A two-electron GaSb quantum dot in a magnetic field

Two electrons move in a continuous plane with ħω₀ = 2 meV of parabolic confinement and a perpendicular field of 0.2 T. GaSb is modelled by one band with m* = 0.041, dielectric constant 15.7 and |g*| = 9, taking 1 hartree = 27211.4 meV and μ_B = 0.057884 meV/T as exact. Is the ground state a singlet or a triplet?

Bounds on ε, on energies and on the fields at which levels change order are rounded outwards (lower ones down, upper ones up). Percentages come from the printed bounds.

In meV, ½ħω_c = 0.057884 × 0.2/0.041 = 0.282361, ħω = √(2² + 0.282361²) = 2.01983, and the effective hartree is 27211.4 × 0.041/15.7² = 4.52622. So the relative motion is p² + r²/4 + λ/r with λ = √(4.52622/2.01983) = 1.49696. If λ/r raises its lowest level of angular momentum m by ε, the energy is 2.01983(2 + m + ε) − 0.282361m, less 9 × 0.057884 × 0.2 = 0.10419 for the triplets of odd m. Only m ≥ 0 can win.

In the free state, Bazley gives ε ≥ min(λ/⟨r⟩, 2), and first order ε ≤ λ⟨r⟩/(2m + 1). The tangent 1/r ≥ 3/2a − r²/2a³ leaves an oscillator.
m | ⟨r⟩ | Bazley | a | tangent | first order
0 | √(π/2) | 1.194 | 1.7 | 1.3208 + 1(√0.3906 − 1), so 0.945 | 1.877
1 | (3/2)√(π/2) | 0.796 | 2.2 | 1.0207 + 2(√0.7188 − 1), so 0.716 | 0.939
2 | (15/8)√(π/2) | 0.637 | 2.6 | 0.8636 + 3(√0.8297 − 1), so 0.596 | 0.704

Now let f be that state times n powers of r. Rayleigh–Ritz gives upper bounds, and the inner projection λ/r ≥ λ|g⟩⟨g|r|g⟩⁻¹⟨g|, on the functions g = (free Hamiltonian − energy)f, gives lower ones.
m | at λ = 0 | simple bounds | n = 8
0 | 4.040 | [6.451, 7.831] | [6.82569, 6.82570]
1 | 5.673 | [7.280, 7.570] | [7.43649, 7.43650]
2 | 7.515 | [8.801, 8.937] | [8.88821, 8.88822]
The tangent at a = 2.9 puts m = 3 above 10.199 even with the Zeeman term, and rises by about 1.6 for each further m. So the ground state is the m = 0 singlet, with the m = 1 triplet 0.61079 to 0.61081 meV higher. Of the listed m, the simple bounds would leave m = 0 and 1 open.

The first five m have these energies at other fields, where a higher m may lie lower.
B (T) | ħω | λ | m = 0 | m = 1 | m = 2 | m = 3 | m = 4
0 | √(4 + 0²) = 2.000 | 1.504 | [6.769, 6.770] | [7.754, 7.755] | [9.366, 9.367] | [11.154, 11.155] | [13.016, 13.017]
0.05 | √(4 + 0.07059²) = 2.001 | 1.504 | [6.772, 6.773] | [7.661, 7.662] | [9.230, 9.231] | [10.923, 10.924] | [12.742, 12.743]
0.1 | √(4 + 0.1412²) = 2.005 | 1.502 | [6.783, 6.784] | [7.578, 7.579] | [9.105, 9.106] | [10.705, 10.706] | [12.483, 12.484]
0.3 | √(4 + 0.4235²) = 2.044 | 1.488 | [6.895, 6.896] | [7.328, 7.329] | [8.712, 8.713] | [9.962, 9.963] | [11.599, 11.600]
0.4 | √(4 + 0.5647²) = 2.078 | 1.476 | [6.991, 6.992] | [7.251, 7.252] | [8.577, 8.578] | [9.665, 9.666] | [11.246, 11.247]
0.6 | √(4 + 0.8471²) = 2.172 | 1.444 | [7.256, 7.257] | [7.189, 7.190] | [8.419, 8.420] | [9.210, 9.211] | [10.703, 10.704]

These selected pairs of levels provably change order:
m | n | between (T) | width/upper end | time
0 and 1 | 2 | 0.5548 and 0.5642 | 1.7% | 0.27 s
0 and 1 | 3 | 0.55798 and 0.55817 | 0.034% | 0.25 s
0 and 1 | 4 | 0.55801 and 0.55803 | 0.0036% | 0.23 s
1 and 3 | 8 | 2.83107 and 2.83108 | 0.00035% | 0.22 s